Cutting planes from counting electrons and coupling spins: 5 electrons in 6 orbitals of BO²⁺ at 1.35 Å

BO²⁺, with its nuclei 1.35 Å apart along z. We keep 5 electrons in 6 localized ROHF/cc-pVDZ orbitals of the doublet, and freeze the other 6. Filled in the mean field: 1 = σ(B–O), 2 = πx(B–O). Half filled: 3 = py(O). Empty: 4 = πx*(B–O), 5 = py(B), 6 = σ*(B–O).

H = Σ h_pq E_pq + ½ Σ (pq|rs)(E_pq E_rs − δ_qr E_ps), where E_pq = a_p†a_q + b_p†b_q, and a and b annihilate up and down electrons. Our bounds are for this finite model, defined by these rounded integrals, with h_pq = h_qp, (pq|rs) = (qp|rs) = (rs|pq) and all others zero. All energies are in millihartree.
h11 = −4484, h22 = −3811, h33 = −3908, h44 = −2671, h55 = −2584, h66 = −3016, h16 = 538, h24 = 425, h35 = 315
(11|11) = 827, (11|22) = 649, (11|33) = 666, (11|44) = 475, (11|55) = 460, (11|66) = 659, (22|22) = 693, (22|33) = 660, (22|44) = 435, (22|55) = 385, (22|66) = 563, (33|33) = 765, (33|44) = 409, (33|55) = 400, (33|66) = 577, (44|44) = 467, (44|55) = 426, (44|66) = 445, (55|55) = 474, (55|66) = 433, (66|66) = 573
(12|12) = 75, (13|13) = 73, (14|14) = 25, (15|15) = 26, (16|16) = 156, (23|23) = 33, (24|24) = 106, (25|25) = 8, (26|26) = 34, (34|34) = 9, (35|35) = 72, (36|36) = 33, (45|45) = 21, (46|46) = 46, (56|56) = 47
(11|16) = −123, (11|24) = −71, (11|35) = −56, (22|16) = −139, (22|24) = −143, (22|35) = −101, (33|16) = −163, (33|24) = −143, (33|35) = −137, (44|16) = 15, (44|24) = 21, (44|35) = 9, (55|16) = 33, (55|24) = 29, (55|35) = 31, (66|16) = −89, (66|24) = −55, (66|35) = −45
(12|14) = 4, (12|26) = −15, (12|46) = 44, (13|15) = 8, (13|36) = −23, (13|56) = 39, (14|26) = 25, (14|46) = 21, (15|36) = 21, (15|56) = 27, (16|24) = 100, (16|35) = 83, (23|25) = −8, (23|34) = −13, (23|45) = 11, (24|35) = 71, (25|34) = 8, (25|45) = 6, (26|46) = 7, (34|45) = 3, (36|56) = 5

How far can a lower bound on the energy E of the lowest doublet be raised by linear inequalities that can be derived by hand, with no new matrix conditions? The variational 2-RDM (two-electron reduced density matrix) lower bound, or bootstrap, is a semidefinite program. Its unknowns are the one- and two-body moments (expectation values), and it minimizes ⟨H⟩ under conditions that the true state meets. The moments that it finds, the minimizer, need not be those of any state. They can be taken real, and averaged over spin rotations and the changes of orbitals' signs that leave H unchanged. For an open shell, averaging over rotations makes the program smaller but the bound weaker. We start with the sum rules ⟨N⟩ = 5, ⟨E_pq N⟩ = 5⟨E_pq⟩ and ⟨S²⟩ = ¾, and with ⟨O†O⟩ ≥ 0 for every O that removes two electrons (the P condition), adds two (Q) or moves one (G). At each step we try several further conditions, and keep the cheapest that gains at least three quarters as much as the best.

For orbital 1, say, n1 = E11, m1 = 2 − n1, q1 = n1 − 1, S1 is its spin, and z1, s1 and d1 project on zero, single and double occupation. A configuration lists the number of electrons in each orbital. The upper bound comes from a trial state, here the lowest doublet eigenvector, at −14043.954. Its main configurations, with their weights rounded down, are 221000 94.2%, 211100 1.5%, 201200 1.3%, 111101 0.95%, 210110 0.76%, 021002 0.34%. Numbers are computed in floating point unless they are called proved. Proved bounds are rounded outwards. Unproved energies and gains can be off by 1 in their last digit, as we round them so that they add up. Working uses the printed numbers, an expectation value given without working uses the unrounded moments, and a 0 may be a small number rounded.

Step 1. P, Q and G give −14057.425, which leaves a gap of 13.471. We show a few of the moments, rounded, in units of 10⁻³. We mostly pick ones that differ a lot from the trial state's, or that a test below depends on.
moment | meaning | trial state | minimizer
m2 | holes in πx(B–O) | 65 | 477
q3 | excess electrons in py(O) | −11 | 359
z1 | σ(B–O) empty | 4 | 7
S1·S2 | spin correlation of σ(B–O) and πx(B–O) | −4 | −11
S1·S3 | spin correlation of σ(B–O) and py(O) | −1 | −9
E53 | an electron from py(O) to py(B) | 17 | 132
E61E53 | electrons from σ(B–O) to σ*(B–O) and from py(O) to py(B) | −67 | −118
Against the trial state, the minimizer changes the terms of H that move no electrons by +30.32. Among the others, it saves most on moving an electron from py(O) to py(B) (−18.42), then two electrons from σ(B–O) and py(O) to py(B) and σ*(B–O) (−9.82), then a pair from py(O) to py(B) (−6.25).

To find the numbered tests, we scan thousands of simple inequalities at the minimizer, and pick a few that it breaks, favouring short ones with a large estimated gain.

(1) An odd number of electrons in πx(B–O) and πx*(B–O) leaves a net spin. With Y = m2 − n4 − 1 and T = 2 S1 + S2 + S4 + 2 S6, Y + 2Tz is odd, so its square is at least 1, and averaging over rotations gives 3Y² + 4T² ≥ 3.
⟨Y²⟩ = ⟨1 − m2 + 3 n4 + 2 z2 + 2 d4 − 2 m2n4⟩ = 1000 − 477 + 3(57) + 2(20) + 2(13) − 2(94) = 572
⟨T²⟩ = ⟨3 s1 + ¾ s2 + ¾ s4 + 3 s6 + 4 S1·S2 + 4 S1·S4 + 8 S1·S6 + 2 S2·S4 + 4 S2·S6 + 4 S4·S6⟩ = 3(11) + ¾(437) + ¾(32) + 3(11) + 4(−11) + 4(2) + 8(−7) + 2(−13) + 4(3) + 4(−6) ≈ 288
⟨3Y² + 4T² − 3⟩ = 3(572) + 4(288) − 3000 = −132, which is impossible. The trial state gives 111. Mixing in 132/243 ≈ 54% of the trial state would repair it, so alone it can close at most that much of the gap.

(2) While σ(B–O) holds one electron, the other orbitals have spin 0 or 1, to make ½ in all. Then S1·S = ½(S² + S1² − (S − S1)²) is ¾ or −¼. So S1·S ≥ −¼ s1.
⟨S1·S⟩ = ⟨¾ s1 + S1·S2 + S1·S3 + S1·S4 + S1·S5 + S1·S6⟩ = ¾(11) + (−11) + (−9) + 2 + 2 + (−7) = −14.75
⟨¼ s1 + S1·S⟩ = ¼(11) + (−14.75) = −12, which is impossible. The trial state gives 4. So alone it can close at most 12/16 ≈ 75% of the gap.

(3) Let T = S1 + S6, the spin of σ(B–O) and σ*(B–O), and R = S − T. They must couple to spin ½, so T·S = ½(S² + T² − R²) is 0 if T² = 0, and otherwise has these ranges: T² = ¾, −¼ to ¾; T² = 2, −½ to 1. So T² + 3 T·S ≥ 0.
⟨T²⟩ = ⟨¾ s1 + ¾ s6 + 2 S1·S6⟩ = ¾(11) + ¾(11) + 2(−7) = 2.5
⟨T·R⟩ = ⟨S1·S2 + S1·S3 + S1·S4 + S1·S5 + S2·S6 + S3·S6 + S4·S6 + S5·S6⟩ = −11 + (−9) + 2 + 2 + 3 + 3 + (−6) + (−6) = −22
With T·S = T² + T·R, ⟨T² + 3 T·S⟩ = ⟨4 T² + 3 T·R⟩ = 4(2.5) + 3(−22) = −56, which is impossible. The trial state gives 9.8. So alone it can close at most 56/65.8 ≈ 85% of the gap.

A triangle inequality says that the probabilities of an occupation pattern on three spin orbitals and of its opposite have a nonnegative sum.
A condition's cost is its number of Lagrange multipliers: one for an equation or inequality, and r(r + 1)/2 for each spin block with r rows, which makes 2034 for P, Q and G. Its gain is the rise in the bound when we add it and solve again.
condition | cost | gain
(1) alone | 1 | 0.244
(2) alone | 1 | 0.581
(3) alone | 1 | 1.688
(1), (2) and (3) | 3 | 1.688
(2) for every choice of orbitals | 6 | 1.015
(3) for every choice of orbitals | 15 | 1.688
all triangle inequalities | 440 | 0.896
We keep (3) alone, and the gap falls to 11.783.

Step 2. The unit is now 10⁻⁴.
moment | meaning | trial state | minimizer
q3 | excess electrons in py(O) | −115 | 3347
s3 | py(O) singly occupied | 9867 | 6532
m1n6 | holes in σ(B–O) times electrons in σ*(B–O) | 285 | 402
S2·S6 | spin correlation of πx(B–O) and σ*(B–O) | 24 | 45
E53 | an electron from py(O) to py(B) | 173 | 1233

(4) An odd number of electrons in πx*(B–O) and py(B) leaves a net spin. With Y = 2 m1 − n4 − n5 − 2 n6 + 1 and T = S4 + S5, Y + 2Tz is odd, so 3Y² + 4T² ≥ 3.
⟨Y²⟩ = ⟨1 + 8 m1 − n4 − n5 + 8 z1 + 2 d4 + 2 d5 + 8 d6 − 4 m1n4 − 4 m1n5 − 8 m1n6 + 2 n4n5 + 4 n4n6 + 4 n5n6⟩ = 10000 + 8(281) − 553 − 551 + 8(69) + 2(122) + 2(50) + 8(67) − 4(190) − 4(160) − 8(402) + 2(157) + 4(118) + 4(93) = 9118
⟨T²⟩ = ⟨¾ s4 + ¾ s5 + 2 S4·S5⟩ = ¾(310) + ¾(450) + 2(−20) = 530
⟨3Y² + 4T² − 3⟩ = 3(9118) + 4(530) − 30000 = −526, which is impossible. The trial state gives 623. So alone it can close at most 526/1149 ≈ 46% of the gap.

(5) The spin of πx(B–O) can couple to σ*(B–O) only while that holds one electron, and S2·S6 is −¾ in a singlet and ¼ in a triplet. So S2·S6 ≤ ¼ s6.
⟨¼ s6 − S2·S6⟩ = ¼(130) − 45 = −12.5, which is impossible. The trial state gives 11.2. So alone it can close at most 12.5/23.7 ≈ 53% of the gap.

(6) X = q3 + n5, the electrons in py(O) and py(B) less 1, takes integer values, so X² ≥ X.
⟨X⟩ = ⟨q3 + n5⟩ = 3347 + 551 = 3898
⟨X²⟩ = ⟨1 + n5 − s3 + 2 d5 + 2 q3n5⟩ = 10000 + 551 − 6532 + 2(50) + 2(−146) = 3827
⟨½X(X − 1)⟩ = ½(3827) − ½(3898) = −35.5, which is impossible. The trial state gives 10.9. So alone it can close at most 35.5/46.4 ≈ 77% of the gap.

condition | cost | gain
(4) alone | 1 | 0.063
(5) alone | 1 | 0.031
(6) alone | 1 | 0.049
(2) for every choice of orbitals | 6 | 0.000
(6) for every choice of orbitals | 15 | 0.093
(5) for every choice of orbitals | 30 | 0.149
all triangle inequalities | 440 | 0.154
The last addition has cut the gain of (2) for every choice of orbitals from 1.015 to 0.000. We keep (5) for every choice of orbitals, and the gap falls to 11.634.

Step 3.
moment | meaning | trial state | minimizer
d6 | σ*(B–O) doubly occupied | 43 | 63
n4 | electrons in πx*(B–O) | 621 | 545
q3 | excess electrons in py(O) | −115 | 3363
m1n6 | holes in σ(B–O) times electrons in σ*(B–O) | 285 | 401
E53 | an electron from py(O) to py(B) | 173 | 1235

(7) X = m1 − n6, or 2 less the electrons in σ(B–O) and σ*(B–O), takes integer values, so X² ≥ X.
⟨X⟩ = ⟨m1 − n6⟩ = 295 − 257 = 38
⟨X²⟩ = ⟨m1 + n6 + 2 z1 + 2 d6 − 2 m1n6⟩ = 295 + 257 + 2(69) + 2(63) − 2(401) = 14
⟨½X(X − 1)⟩ = ½(14) − ½(38) = −12, which is impossible. The trial state gives 21.9. So alone it can close at most 12/33.9 ≈ 35% of the gap.

(8) The spin of σ*(B–O) can't pair fully with σ(B–O), πx*(B–O) and py(B) at once. They have spin j ≤ 3/2, and its product with a spin ½ is at least −(j + 1)/2. So S6·(S1 + S4 + S5) ≥ −(5/4) s6.
⟨(5/4) s6 + S1·S6 + S4·S6 + S5·S6⟩ = (5/4)(131) + (−73) + (−59) + (−53) = −21.25, which is impossible. The trial state gives 48. So alone it can close at most 21.25/69.25 ≈ 31% of the gap.

(9) An odd number of electrons in σ(B–O), πx(B–O), πx*(B–O) and σ*(B–O) leaves a net spin. With Y = m1 + m2 − n4 − n6 − 1 and T = S1 + S2 + S4 + S6, Y + 2Tz is odd, so 3Y² + 4T² ≥ 3.
⟨Y²⟩ = ⟨1 − m1 − m2 + 3 n4 + 3 n6 + 2 z1 + 2 z2 + 2 d4 + 2 d6 + 2 m1m2 − 2 m1n4 − 2 m1n6 − 2 m2n4 − 2 m2n6 + 2 n4n6⟩ = 10000 − 295 − 4418 + 3(545) + 3(257) + 2(69) + 2(201) + 2(121) + 2(63) + 2(316) − 2(194) − 2(401) − 2(900) − 2(237) + 2(115) = 5999
⟨T²⟩ = ⟨¾ s1 + ¾ s2 + ¾ s4 + ¾ s6 + 2 S1·S2 + 2 S1·S4 + 2 S1·S6 + 2 S2·S4 + 2 S2·S6 + 2 S4·S6⟩ = ¾(157) + ¾(4016) + ¾(303) + ¾(131) + 2(−63) + 2(29) + 2(−73) + 2(−137) + 2(33) + 2(−59) ≈ 2915
⟨3Y² + 4T² − 3⟩ = 3(5999) + 4(2915) − 30000 = −343, which is impossible. The trial state gives 638. So alone it can close at most 343/981 ≈ 35% of the gap.

condition | cost | gain
(7) alone | 1 | 0.058
(8) alone | 1 | 0.046
(9) alone | 1 | 0.037
(7) for every choice of orbitals | 15 | 0.160
(6) for every choice of orbitals | 15 | 0.160
all triangle inequalities | 440 | 0.101
We keep (7) for every choice of orbitals, and the gap falls to 11.474.

In one more step we solve with 4 conditions, but the one that we would keep narrows the gap by under 1%. We stop without it.

Erdahl's T1 condition is ⟨O†O + OO†⟩ ≥ 0 for any sum O of products of three annihilators. The three-body terms cancel. T2 is like T1, but for products of a creator followed by two annihilators. T2′ extends T2 by letting each of its two squares add its own single annihilators, on any of the same orbitals, to O.
These three additions cost 46, and close 15% of the gap. Leaving out each addition in turn would lose 1.919, 0.216 and 0.160. For comparison, P, Q and G would leave 7.577 with all of T1 at a cost of 2695, or 1.263 with all of T2′ at a cost of 30201. On top of all of T2′, our inequalities would still gain 0.055, so it doesn't imply them all.

For the member of the multiplet with Sz = S, which S₊ annihilates, instead of the average over rotations, P, Q and G alone would cost 5772 and leave an energy gap of 4.725.

For the conditions that we kept, the Lagrange multipliers write H as a constant plus terms with nonnegative expectation values (a sum-of-squares certificate, too long to print). Rounding them and the trial state, checking in exact arithmetic and rounding the result outwards proves −14055.429 ≤ E ≤ −14043.954.
Evaluating the certificate in the trial state shows where the remaining gap is, rounded so as to add up: 2.865 in P, 0.901 in Q, 6.264 in G, 0.579 in (3), 0.587 in (5) for every choice of orbitals and 0.278 in (7) for every choice of orbitals.